He⁺ in a harmonic wire, odd in z: a lower bound from the local energy, built term by term

An electron moves at distance r from a charge 2 fixed at the origin, and at distance ρ from the z axis. A harmonic trap centred on the origin has frequency 0 along z and 8 across. E is the lowest level with angular momentum 0 about the z axis that is odd in z. In atomic units
  H = −∇²/2 + V, with V = 32ρ² − 2/r.
A large variational calculation gives E ≈ 6.65722 (computed), and the continuum for this symmetry starts at 8. The task is to prove a lower bound without a basis set.

The configurations are 0 ≤ ρ ≤ r. The lowest state is unique and has no nodes beyond those that its symmetry forces, so it is χ times a function of r and ρ, where χ = z. As ∇²χ = 0, ∇²(χf) = χΔf, where Δf = ∇²f + 2∇χ·∇f/χ. Then
  |∇r|² = 1, |∇ρ|² = 1, ∇r·∇ρ = ρ/r, Δr = 4/r, Δρ = 1/ρ.

The local energy of φ = χ exp(−S) is
  W = Hφ/φ = V + ΔS/2 − |∇S|²/2.
For any state ψ of this form, integration by parts gives ⟨ψ|H − W|ψ⟩ = ∫|∇ψ − ψ∇φ/φ|²/2 ≥ 0, so E ≥ inf W (Barta's inequality). Here S must be finite inside the region. It may have cusps, but no kink across a surface, which would add a delta function to W. W is concave in the coefficients of S, so optimizing them is a convex problem with one constraint for each configuration, and only a few constraints are active. Adding a multiple of f to S changes W at the rate Δf/2 − ∇S·∇f. It can raise the best bound by at most its coefficient times the sum of these rates, weighted by the active constraints' Lagrange multipliers. Limits are for ε → 0⁺. Where W diverges, the constraint is that its leading coefficient is not negative, and the rates are those of that coefficient. The rates use the printed coefficients. Multipliers and optimized values are only computed. The multipliers add up to 1, apart from those where W diverges, and negligible ones are left out. “Proved” means that W ≥ the bound, with its denominators cleared, was verified rigorously for all configurations by Bernstein subdivision. Proved bounds are rounded down, and the gaps and their percentages come from the bounds and E as printed.

Start with S = αr, for which
  W = 2(α − 1)/r − α²/2 + 32ρ².
With α = 1, E ≥ −0.5 is proved, which leaves a gap of 7.2 to the computed E.
At the optimum, the active constraints are:
  (1) r = 1/ε, ρ = 0 (far away, along the axis): W → −α²/2, multiplier 0.5
  (2) r = 1, ρ = 0 (along the axis): W = −α²/2 + 2α − 2, multiplier 0.5
Constraint (2) lies on ρ = 0, where
  W = 2(α − 1)/r − α²/2.

Each new term comes from a scan of simple ones, with constants sized from the variational wave function. Every candidate in turn is added, with all the coefficients roughly optimized, and one is picked by how much of the gap it closes, with a penalty for a long Δf. The other candidates shown are sampled afterwards, favouring those that gain, but leaving out any that beat it or nearly tie. Pairs of the candidates shown are tried too, though some may be skipped. A pair is kept only if it looks clearly better than those tried that include the term picked and have no tiny coefficient. The search also tries dropping a term that it added earlier, or changing any constant in it. These tries are reported only when they are adopted.

Round 1. About 70 candidates are tried for a term βf, including these:
  f = ρ², Δf = 4.
  f = ρ⁴/(r³(0.3 + r)), Δf = 16ρ²/(r³(0.3 + r)) − 24ρ⁴/(r⁵(0.3 + r)) − 6ρ⁴/(r⁴(0.3 + r)²) + 2ρ⁴/(r³(0.3 + r)³).
  f = ρ²/(1 + ρ), Δf = 4/(1 + ρ) − 5ρ/(1 + ρ)² + 2ρ²/(1 + ρ)³.
  f = rρ²/(0.3 + r), Δf = 4r/(0.3 + r) + 8ρ²/(r(0.3 + r)) − 10ρ²/(0.3 + r)² + 2rρ²/(0.3 + r)³.
With all the coefficients optimized again:
  f | rates at (1), (2) | weighted sum | best β | bound
  ρ² | 2, 2 | 2 | 3.1 | 5.5
  ρ⁴/(r³(0.3 + r)) | 0, 0 | 0 | no gain (meaning under about 1% of what is left to gain)
  ρ²/(1 + ρ) | 2, 2 | 2 | 4.4 | 5.1
  rρ²/(0.3 + r) | 2, 1.5 | 1.8 | 3.9 | 6.0
Keep rρ²/(0.3 + r), so that S = αr + βrρ²/(0.3 + r).
With β = 3.9 and α = 1.7, E ≥ 5.95 is proved, which leaves a gap of 0.71.
At the optimum, the active constraints are:
  (1) r = 0.92, ρ = 0 (along the axis): W = −α²/2 + 50α/23 + 92β/61 − 50/23, multiplier 0.96
  (2) r = 1.6, ρ = 1.6 (perpendicular to the axis): multiplier 0.04
Constraint (2) lies on r = ρ, where
  W = 2(α − 1)/ρ + 32ρ² + 6βρ/(0.3 + ρ) − 5βρ²/(0.3 + ρ)² + βρ³/(0.3 + ρ)³ − (α + 3βρ²/(0.3 + ρ) − βρ³/(0.3 + ρ)²)²/2.

Round 2. About 60 candidates are tried for a term γf, including these:
  f = ln(0.3 + r), Δf = 4/(r(0.3 + r)) − 1/(0.3 + r)².
  f = ρ⁶/r⁵, Δf = 36ρ⁴/r⁵ − 50ρ⁶/r⁷.
  f = ρ²/(0.3 + r), Δf = 4/(0.3 + r) − 8ρ²/(r(0.3 + r)²) + 2ρ²/(0.3 + r)³.
  f = ρ⁴/(3 + r)⁴, Δf = 16ρ²/(3 + r)⁴ − 48ρ⁴/(r(3 + r)⁵) + 20ρ⁴/(3 + r)⁶.
  f = ρ³/(3 + r), Δf = 9ρ/(3 + r) − 10ρ³/(r(3 + r)²) + 2ρ³/(3 + r)³.
  f = ρ²/(1 + ρ).
  f = ρ²/r, Δf = 4/r − 6ρ²/r³.
With all the coefficients optimized again:
  f | rates at (1), (2) | weighted sum | best γ | bound
  ln(0.3 + r) | 0.053, −6.3 | −0.20 | −0.26 | 6.01
  ρ⁶/r⁵ | 0, −17 | −0.68 | −0.63 | 6.12
  ρ²/(0.3 + r) | 1.6, −13 | 1.0 | 0.52 | 6.29
  ρ⁴/(3 + r)⁴ | 0, −0.31 | −0.012 | −110 | 6.11
  ρ³/(3 + r) | 0, −18 | −0.72 | −0.27 | 6.11
  ρ²/(1 + ρ) | 2, −11 | 1.5 | 0.74 | 6.43
  ρ²/r | 2.2, −14 | 1.6 | 0.32 | 6.32
Keep ρ²/(1 + ρ), so that S = αr + βrρ²/(0.3 + r) + γρ²/(1 + ρ).
With γ = 0.7, β = 3.7 and α = 1.44, E ≥ 6.42 is proved, which leaves a gap of 0.24.
At the optimum, the active constraints are:
  (1) r = 0.84, ρ = 0.28 (at 19° to the axis): multiplier 0.95
  (2) r = 0.95, ρ = 0.95 (perpendicular to the axis): multiplier 0.05

Round 3. About 60 candidates are tried for a term δf, including these:
  f = rρ²/(2 + r²), Δf = 4r/(2 + r²) + 8ρ²/(r(2 + r²)) − 22rρ²/(2 + r²)² + 8r³ρ²/(2 + r²)³.
  f = ρ²/(0.5 + r²), Δf = 4/(0.5 + r²) − 18ρ²/(0.5 + r²)² + 8r²ρ²/(0.5 + r²)³.
  f = r², Δf = 10. It makes ε²W → −2δ² at r = 1/ε, ρ = 0, so δ = 0.
  f = ρ²/(2 + r²), Δf = 4/(2 + r²) − 18ρ²/(2 + r²)² + 8r²ρ²/(2 + r²)³.
  f = ρ²/(0.1 + ρ²), Δf = 4/(0.1 + ρ²) − 12ρ²/(0.1 + ρ²)² + 8ρ⁴/(0.1 + ρ²)³.
  f = ln(5 + r² − ρ²), Δf = 6/(5 + r² − ρ²) − 4r²/(5 + r² − ρ²)² + 4ρ²/(5 + r² − ρ²)².
With all the coefficients optimized again:
  f | rates at (1), (2) | weighted sum | best δ | bound
  rρ²/(2 + r²) | 0.24, −4.9 | −0.017 | no gain
  ρ²/(0.5 + r²) | 0.42, −5.4 | 0.13 | 0.13 | 6.443
  ρ²/(2 + r²) | 0.215, −3.72 | 0.018 | no gain
  ρ²/(0.1 + ρ²) | −3.3, −1.7 | −3.2 | −0.019 | 6.473
  ln(5 + r² − ρ²) | 0.094, 0.6 | 0.12 | 0.38 | 6.460
Some of their pairs, including the one that looked best, as δf + ηg:
  f | g | best δ, η | bound
  ρ²/(0.5 + r²) | ρ²/(0.1 + ρ²) | 0.10, −0.022 | 6.486
  ρ²/(0.5 + r²) | ln(5 + r² − ρ²) | 0.27, 0.66 | 6.538
  rρ²/(2 + r²) | ρ²/(0.5 + r²) | −0.20, 0.12 | 6.445
  ρ²/(2 + r²) | ρ²/(0.1 + ρ²) | 0.25, −0.022 | 6.478
Keep ρ²/(0.5 + r²) and ln(5 + r² − ρ²), so that S = αr + βrρ²/(0.3 + r) + γρ²/(1 + ρ) + δρ²/(0.5 + r²) + η ln(5 + r² − ρ²).
With η = 0.66, δ = 0.27, γ = 0.5, β = 3.799 and α = 1.196, E ≥ 6.535 is proved, which leaves a gap of 0.12.
At the optimum, the active constraints are:
  (1) r = 1.32, ρ = 0.3 (at 13° to the axis): multiplier 0.57
  (2) r = 0.96, ρ = 0.28 (at 17° to the axis): multiplier 0.24
  (3) r = 0.72, ρ = 0.72 (perpendicular to the axis): multiplier 0.1
  (4) r = 0.27, ρ = 0.03 (at 6° to the axis): multiplier 0.09

Round 4. Try other constants in the term ρ²/(0.5 + r²), written as ρ²/(k + r²):
  k = 0.1: 6.541
  k = 0.2: 6.560
  k = 1: 6.514
  k = 3: 6.499
Keep k = 0.2, so that S = αr + βrρ²/(0.3 + r) + γρ²/(1 + ρ) + δρ²/(0.2 + r²) + η ln(5 + r² − ρ²).
With η = 0.75, δ = 0.2, γ = 0.43, β = 3.886 and α = 1.156, E ≥ 6.557 is proved, which leaves a gap of 0.10.
At the optimum, the active constraints are:
  (1) r = 0.75, ρ = 0.25 (at 19° to the axis): multiplier 0.48
  (2) r = 1.53, ρ = 0.3 (at 11° to the axis): multiplier 0.43
  (3) r = 0.52, ρ = 0.52 (perpendicular to the axis): multiplier 0.06
  (4) r = 1/ε + 1, ρ = 1 (far away, along the axis): W → −α²/2 − 2β² − 3βγ/2 − 9γ²/32 + 2β + γ/2 + 32, multiplier 0.03
Constraint (4) lies on r = 1/ε + ρ, where
  W → 2β − α²/2 + 32ρ² + 2γ/(1 + ρ) − 5γρ/(2(1 + ρ)²) + γρ²/(1 + ρ)³ − (2βρ + 2γρ/(1 + ρ) − γρ²/(1 + ρ)²)²/2.

Round 5. About 60 candidates are tried for a term ζf, including these:
  f = r²/(5 + r²), Δf = 10(25 + r²)/(5 + r²)³.
  f = ρ²/(0.1 + ρ²).
  f = rρ²/(3 + r), Δf = 4r/(3 + r) + 8ρ²/(r(3 + r)) − 10ρ²/(3 + r)² + 2rρ²/(3 + r)³.
  f = ρ²/(5 + r²), Δf = 4/(5 + r²) − 18ρ²/(5 + r²)² + 8r²ρ²/(5 + r²)³.
  f = ρ²/r.
  f = ρ²/(2 + r²).
With all the coefficients optimized again:
  f | rates at (1), (2), (3), (4) | weighted sum | best ζ | bound
  r²/(5 + r²) | 0.27, −0.20, −0.0017, 0 | 0.043 | 0.37 | 6.571
  ρ²/(0.1 + ρ²) | −2.2, −3.7, −4.2, −1.5 | −2.9 | −0.010 | 6.583
  rρ²/(3 + r) | 0.23, 0.19, −0.23, −14 | −0.24 | −0.18 | 6.580
  ρ²/(5 + r²) | 0.16, 0.073, −0.57, 0 | 0.074 | 0.42 | 6.580
  ρ²/r | 1.1, 0.36, −6.5, 0 | 0.29 | 0.13 | 6.586
  ρ²/(2 + r²) | 0.33, 0.12, −1.4, 0 | 0.13 | 0.21 | 6.576
Keep ρ²/r, so that S = αr + βrρ²/(0.3 + r) + γρ²/(1 + ρ) + δρ²/(0.2 + r²) + η ln(5 + r² − ρ²) + ζρ²/r.
With ζ = 0.13, η = 0.82, δ = 0.12, γ = 0.3, β = 3.934 and α = 1.133, E ≥ 6.583 is proved, which leaves a gap of 0.074.
At the optimum, the active constraints are:
  (1) r = 1.76, ρ = 0.32 (at 10° to the axis): multiplier 0.478
  (2) r = 0.63, ρ = 0.22 (at 20° to the axis): multiplier 0.43
  (3) r = 0.55, ρ = 0.55 (perpendicular to the axis): multiplier 0.07
  (4) r = 1.1, ρ = 1.1 (perpendicular to the axis): multiplier 0.02
  (5) r = 0.06, ρ = 0.06 (perpendicular to the axis): multiplier 0.002

Round 6. About 60 candidates are tried for a term κf, including these:
  f = ρ²/(0.05 + ρ²), Δf = −80(20ρ² − 1)/(1 + 20ρ²)³.
  f = ρ²/(0.3 + ρ), Δf = 4/(0.3 + ρ) − 5ρ/(0.3 + ρ)² + 2ρ²/(0.3 + ρ)³.
  f = rρ²/(0.5 + r²), Δf = 4r/(0.5 + r²) + 8ρ²/(r(0.5 + r²)) − 22rρ²/(0.5 + r²)² + 8r³ρ²/(0.5 + r²)³.
  f = ρ³/r², Δf = 9ρ/r² − 14ρ³/r⁴.
  f = r². It makes ε²W → −2κ² at r = 1/ε, ρ = 0, so κ = 0.
  f = ρ⁴/r², Δf = 16ρ²/r² − 18ρ⁴/r⁴.
  f = r/(0.05 + ρ²), Δf = 4/(r(0.05 + ρ²)) − 4r/(0.05 + ρ²)² − 4ρ²/(r(0.05 + ρ²)²) + 8rρ²/(0.05 + ρ²)³. It makes ε²W → −320000κ²/194481 at r = 1/ε + 1, ρ = 1, so κ = 0.
With all the coefficients optimized again:
  f | rates at (1), (2), (3), (4), (5) | weighted sum | best κ | bound
  ρ²/(0.05 + ρ²) | −5.0, −4.0, −2.7, −0.69, 27 | −4.3 | −0.0027 | 6.596
  ρ²/(0.3 + ρ) | −0.39, 0.92, −3.3, −8.2, 4.0 | −0.18 | −0.051 | 6.595
  rρ²/(0.5 + r²) | 0.18, 0.81, −2.4, −10, 0.67 | 0.068 | no gain
  ρ³/r² | 0.21, 1.5, −9.4, −11, −43 | −0.22 | −0.014 | 6.589
  ρ⁴/r² | 0.15, 0.68, −6.3, −21, −1.2 | −0.50 | −0.039 | 6.599
Keep ρ⁴/r², so that S = αr + βrρ²/(0.3 + r) + γρ²/(1 + ρ) + δρ²/(0.2 + r²) + η ln(5 + r² − ρ²) + ζρ²/r + κρ⁴/r².
With κ = −0.04, ζ = 0.2, η = 0.7, δ = 0.09, γ = 0.2, β = 3.963 and α = 1.183, E ≥ 6.596 is proved, which leaves a gap of 0.061.

In all, S = 1.183r + 3.963rρ²/(0.3 + r) + 0.2ρ²/(1 + ρ) + 0.09ρ²/(0.2 + r²) + 0.7 ln(5 + r² − ρ²) + 0.2ρ²/r − 0.04ρ⁴/r²
gives E ≥ 6.596. The gap is 0.86% of the first one, and 4.6% of the binding energy. Optimized, all the terms give 6.599, and leaving out one that was added earlier would give:
  without rρ²/(0.3 + r): 5.58
  without ρ²/(1 + ρ): 6.573
  without ρ²/(0.2 + r²): 6.582
  without ln(5 + r² − ρ²): 6.524
  without ρ²/r: 6.560